One electron on the bare nuclei of C₃HNO₂ (SMILES N#CC(=O)C=O)

The 7 nuclei of C₃HNO₂ are fixed by this idealized Z-matrix, in bohr and degrees:
N1
C2 N1 2.2
C3 C2 2.75 N1 180
O4 C3 2.3 C2 122
C5 C3 2.85 C2 121 O4 180
O6 C5 2.3 C3 122 C2 0
H7 C5 2.1 C3 114 C2 180
One nonrelativistic electron in ℝ³ has H = −½Δ − Σ Zᵢ/rᵢ in atomic units. We enclose the deepest levels of this ion, C₃HNO₂⁴¹⁺.

Bounds are rounded outwards (lower ones down, upper ones up). Percentages come from the printed numbers.

Near a nucleus Z, the other 6 attract by Φ + U₁ + U₂ + …, where the multipole Uₗ has the angular mean square (Mₗrˡ)²/(2l+1), so M₁ is the field. Its 1s level should be near e = −Z²/2 − Φ. Distances are shown rounded, but all sums use them unrounded.
N1: Φ = 6/2.2 + 6/4.95 + 8/6.47 + 6/6.87 + 8/7.004 + 1/8.78 ≈ 7.306, so e ≈ −31.806. The fields, 1.2 from C2, 0.24 from C3, 0.19 from O4, 0.16 from O6 and 2 more, combine to M₁ = 1.93; M₂ = 0.664 and M₃ = 0.271.
C2: Φ = 7/2.2 + 6/2.75 + 8/4.42 + 6/4.87 + 8/5.50 + 1/6.67 ≈ 10.008, so e ≈ −28.008. The fields, 1.4 from N1, 0.79 from C3, 0.41 from O4, 0.26 from O6 and 2 more, combine to M₁ = 0.200; M₂ = 1.05 and M₃ = 0.185.
C3: Φ = 7/4.95 + 6/2.75 + 8/2.3 + 6/2.85 + 8/4.51 + 1/4.17 ≈ 11.192, so e ≈ −29.192. The fields, 1.5 from O4, 0.79 from C2, 0.74 from C5, 0.39 from O6 and 2 more, combine to M₁ = 0.296; M₂ = 0.751 and M₃ = 0.408.
O4: Φ = 7/6.47 + 6/4.42 + 6/2.3 + 6/4.40 + 8/6.49 + 1/4.75 ≈ 7.854, so e ≈ −39.854. The fields, 1.1 from C3, 0.31 from C5, 0.31 from C2, 0.19 from O6 and 2 more, combine to M₁ = 1.97; M₂ = 0.601 and M₃ = 0.223.
C5: Φ = 7/6.87 + 6/4.87 + 6/2.85 + 8/4.40 + 8/2.3 + 1/2.1 ≈ 10.128, so e ≈ −28.128. The fields, 1.5 from O6, 0.74 from C3, 0.41 from O4, 0.25 from C2 and 2 more, combine to M₁ = 1.23; M₂ = 0.749 and M₃ = 0.359.
O6: Φ = 7/7.004 + 6/5.50 + 6/4.51 + 8/6.49 + 6/2.3 + 1/3.89 ≈ 7.518, so e ≈ −39.518. The fields, 1.1 from C5, 0.29 from C3, 0.20 from C2, 0.19 from O4 and 2 more, combine to M₁ = 1.82; M₂ = 0.562 and M₃ = 0.220.

Cutting space into disjoint balls and their exterior, with Neumann conditions, lowers every level. For a nucleus alone in a ball of radius d, the slopes of hydrogen's regular s and p solutions at Zd give floors, in units of Z²: O (d = 1) has its first two levels above −0.501×64 and −0.159×64; N (d = 0.8) has its first two levels above −0.503×49 and −0.181×49; C (d = 0.9) has its first two levels above −0.504×36 and −0.183×36; H (d = 0.6) has no level under −2.557. In C3's ball the others attract by at most Σ Z/(distance − 0.9) ≈ 7/4.05 + 6/1.85 + 8/1.4 + 6/1.95 + 8/3.61 + 1/3.27, which rounds up to 16.3. The exterior's potential is harmonic, so it is lowest on some ball's surface. For each ball, here are that attraction, the floors under its first two levels, and the floor under the potential on its surface.
ball | others | first | second | surface
N1 | 9.6 | −34.3 | −18.5 | −18.4
C2 | 14.4 | −32.6 | −21.0 | −21.1
C3 | 16.3 | −34.5 | −22.9 | −23.0
O4 | 11.2 | −43.3 | −21.4 | −19.2
C5 | 14.6 | −32.8 | −21.2 | −21.3
O6 | 10.7 | −42.8 | −20.9 | −18.7
H7 | 11.9 | −14.5 | – | −13.6
So at most 6 levels lie under ρ = −23, set by C3's surface, and the ground energy is at least −43.3, against −882 for the united atom.

With that count, Temple's lower bound lies about σ²/(−23 − e) under the energy of a trial function with variance σ². A plain 1s has σ² ≈ M₁²/Z² + 9M₂²/2Z⁴ + 45M₃²/Z⁶. The factor 1 + Σ Uₗ(1/(lZ²) + r/((l+1)Z)), over l ≤ L, cancels those multipoles and gains about 9M₁²/4Z⁴ + 15M₂²/2Z⁶ + 525M₃²/8Z⁸.
N1: σ² ≈ 1.93²/49 + 0.664²/534 + 0.271²/2614 ≈ 0.077, and with every remainder bounded it is at most 0.077, costing 0.077/8.81 = 0.0087. Polarizing gains 0.0035 + 2.8×10⁻⁵ + 8.4×10⁻⁷, and leaves σ² ≤ 0.0014, 0.00016, 0.00012 for L = 1, 2, 3.
C2: σ² ≈ 0.200²/36 + 1.05²/288 + 0.185²/1037 ≈ 0.0050, and with every remainder bounded it is at most 0.0052, costing 0.0052/5.01 = 0.0010. Polarizing gains 6.9×10⁻⁵ + 0.00018 + 1.3×10⁻⁶, and leaves σ² ≤ 0.0041, 8.1×10⁻⁵, 4.5×10⁻⁵ for L = 1, 2, 3.
C3: σ² ≈ 0.296²/36 + 0.751²/288 + 0.408²/1037 ≈ 0.0046, and with every remainder bounded it is at most 0.0047, costing 0.0047/6.19 = 0.00076. Polarizing gains 0.00015 + 9.1×10⁻⁵ + 6.5×10⁻⁶, and leaves σ² ≤ 0.0023, 0.00023, 2.8×10⁻⁵ for L = 1, 2, 3.
O4: σ² ≈ 1.97²/64 + 0.601²/910 + 0.223²/5825 ≈ 0.061, and with every remainder bounded it is at most 0.062, costing 0.062/16.9 = 0.0037. Polarizing gains 0.0021 + 1.0×10⁻⁵ + 1.9×10⁻⁷, and leaves σ² ≤ 0.00060, 5.0×10⁻⁵, 3.8×10⁻⁵ for L = 1, 2, 3.
C5: σ² ≈ 1.23²/36 + 0.749²/288 + 0.359²/1037 ≈ 0.044, and with every remainder bounded it is at most 0.045, costing 0.045/5.13 = 0.0088. Polarizing gains 0.0026 + 9.0×10⁻⁵ + 5.0×10⁻⁶, and leaves σ² ≤ 0.0024, 0.00029, 0.00011 for L = 1, 2, 3.
O6: σ² ≈ 1.82²/64 + 0.562²/910 + 0.220²/5825 ≈ 0.052, and with every remainder bounded it is at most 0.052, costing 0.052/16.5 = 0.0032. Polarizing gains 0.0018 + 9.0×10⁻⁶ + 1.9×10⁻⁷, and leaves σ² ≤ 0.00050, 4.0×10⁻⁵, 2.8×10⁻⁵ for L = 1, 2, 3.

Lehmann's method treats the 6 functions together: if (H−λ)(H−ρ) is negative on the span of m of them, m levels lie between λ and ρ. Terms between sites are bounded by Cauchy–Schwarz. This and Ritz's upper bounds take 0.7 s of interval arithmetic. The table has each level's enclosure without polarization, its widths before rounding as L grows, and the best enclosure.
level | near | L=0 | widths at L=1, 2, 3 | best | width/Φ
1 | O4 | [−39.8575, −39.8537] | 4×10⁻⁵, 3×10⁻⁶, 2×10⁻⁶ | [−39.855936, −39.855933] | 4×10⁻⁵%
2 | O6 | [−39.5216, −39.5183] | 3×10⁻⁵, 2×10⁻⁶, 1×10⁻⁶ | [−39.520231, −39.520228] | 4×10⁻⁵%
3 | N1 | [−31.8145, −31.8057] | 0.0002, 2×10⁻⁵, 1×10⁻⁵ | [−31.80928, −31.80926] | 0.0003%
4 | C3 | [−29.19295, −29.19218] | 0.0004, 4×10⁻⁵, 6×10⁻⁶ | [−29.192445, −29.192438] | 6×10⁻⁵%
5 | C5 | [−28.1367, −28.1280] | 0.0004, 6×10⁻⁵, 2×10⁻⁵ | [−28.13074, −28.13071] | 0.0003%
6 | C2 | [−28.0091, −28.0080] | 0.0008, 2×10⁻⁵, 1×10⁻⁵ | [−28.00830, −28.00828] | 0.0002%

The O levels spread over at least 0.335, from O4 up to O6. The C levels spread over at least 1.18, from C3 up to C2. To more digits N1's e is in [−31.8057405, −31.8057404], so level 3 lies between 0.00351 and 0.00354 below it. The balls' −43.3 was 8.6% too low.